The transverse-field Ising model on a polyhedron of 10 triangles and 3 quadrilaterals, at Γ = 1.5

With Pauli matrices on 10 sites, H = C − Γ Σ Xᵢ and C = Σ J ZᵢZⱼ over 21 bonds:
J = 1 on the path 1–2–…–10, 1–4, 1–5, 2–4, 2–5, 2–6, 3–7, 3–8, 4–10, 5–10, 6–9, 7–9, 8–10
Bound the lowest energy E₀.

Bounds are rounded outwards (lower ones down, upper ones up), and the values g(b) are rounded down before they are summed. Errors come from the printed bounds.

C is least, −9, in 8 configurations, such as {2,4,5,7,8,9} down, which frustrates 2–4, 2–5, 4–5, 7–8, 7–9, 8–9. So −9 − 10×1.5 = −24 ≤ E₀ ≤ −15, the energy with every X = 1. Give each site half of its bonds' energy, of size at most ½Σ|J|. Xᵢ anticommutes with that, so E₀ ≥ −√(1.5² + 1.5²) − 6×√(1.5² + 2²) − 3×√(1.5² + 2.5²) ≥ −25.868. That ignores frustration. Sharing out only 0.35C, and bounding the rest by C's minimum, E₀ ≥ −0.65×9 − √(1.5² + 0.525²) − 6×√(1.5² + 0.7²) − 3×√(1.5² + 0.875²) ≥ −22.581.

No off-diagonal element is positive, so E₀ ≥ min Hψ/ψ over configurations, for any ψ > 0 (Barta). Take ψ = r^(C/2) with r = 0.791. If flipping site i raises C by 2bᵢ, then Hψ/ψ = Σ g(bᵢ) with g(b) = −b/2 − 1.5×0.791ᵇ, which is at least −2.965 at b = 5, −2.588 at 4, −2.243 at 3, −1.939 at 2, −1.687 at 1, −1.5 at 0, −1.397 at −1, −1.398 at −2, −1.531 at −3, −1.832 at −4, −2.345 at −5. The worst configuration at each value of C:
C | configurations | down spins of the worst | Hψ/ψ
−9 | 8 | {2,4,5,7,8,9} | 3g(4) + g(3) + 3g(1) + 3g(0) ≥ −19.568
−7 | 78 | {2,4,7,8} | g(4) + 2g(3) + 2g(2) + g(1) + 3g(0) + g(−1) ≥ −18.536
−5 | 102 | {4,6,8} | g(5) + 2g(4) + 4g(0) + 3g(−1) ≥ −18.332
−3 | 176 | {1,2,4,5,7,8,9} | 3g(4) + 3g(0) + 3g(−1) + g(−3) ≥ −17.986
−1 | 210 | {1,3,6} | 2g(4) + g(3) + g(1) + g(0) + 2g(−1) + 2g(−2) + g(−4) ≥ −18.028
1 | 132 | {1,3,5} | g(4) + g(3) + 3g(1) + 4g(−2) + g(−4) ≥ −17.316
3 | 148 | {2,7} | g(5) + g(4) + 2g(0) + g(−1) + 2g(−2) + 2g(−3) + g(−4) ≥ −17.64
5 | 66 | {6,8} | 2g(4) + 2g(0) + 2g(−2) + 3g(−3) + g(−5) ≥ −17.91
7 | 36 | {1,3} | g(4) + g(3) + 2g(−1) + 2g(−2) + g(−3) + 3g(−4) ≥ −17.448
9 | 46 | {7,8} | 2g(2) + 2g(0) + 2g(−2) + g(−3) + 3g(−5) ≥ −18.24
11 | 6 | {2} | g(5) + g(−1) + 2g(−2) + 2g(−3) + 4g(−4) ≥ −17.548
13 | 12 | {7} | g(4) + 4g(−2) + g(−3) + g(−4) + 3g(−5) ≥ −18.578
15 | 2 | {1} | g(3) + 3g(−3) + 6g(−4) ≥ −17.828
21 | 2 | {} | g(−3) + 6g(−4) + 3g(−5) ≥ −19.558
So Barta's bound is E₀ ≥ −19.568.

The eigenvector certifies −17.54075 ≤ E₀ ≤ −17.54074. It has mean X ≈ 0.87, and weight ≈ 0.096 on the 8 minima of C. Optimized Barta and Rayleigh bounds, with sizes counted after symmetry, and errors from that upper end relative to the 2.54074 that it gains below −15:
  log ψ ∝ C (1 parameter): −19.563 (80%) and −17.453 (3.5%)
  a weight per bond (5 parameters): −18.732 (47%) and −17.482 (2.3%)
  + ZᵢZⱼ at distance 2 (11 parameters): −17.851 (12%) and −17.5367 (0.16%)
  + all ZᵢZⱼ (12 parameters): −17.835 (12%) and −17.5382 (0.10%)
  + any function of each bᵢ (20 parameters): −17.635 (3.7%) and −17.5401 (0.025%)
Minimizing ⟨H⟩ subject only to ⟨O†O⟩ ≥ 0 needs no enumeration. It gives −17.815 (11%; 40 moments) with O spanned by 1 and single Paulis, −17.815 (11%; 99 moments) with bond ZZ too and −17.556 (0.60%; 677 moments, 0.8 s) with all bond strings.

The two simple lower bounds at other fields, each retuned, with wC shared out among the sites and the rest bounded by C's minimum:
Γ | w | anticommutation ≥ | r | Barta ≥ | E₀ ≤
0.25 | 0.05 | −11.27 | 0.56 | −10.29 | −9.59
1 | 0.2 | −18.07 | 0.738 | −15.51 | −13.47
3 | 0.65 | −36.16 | 0.8703 | −32.98 | −31.44
10 | 1 | −102.23 | 0.9537 | −101.11 | −100.48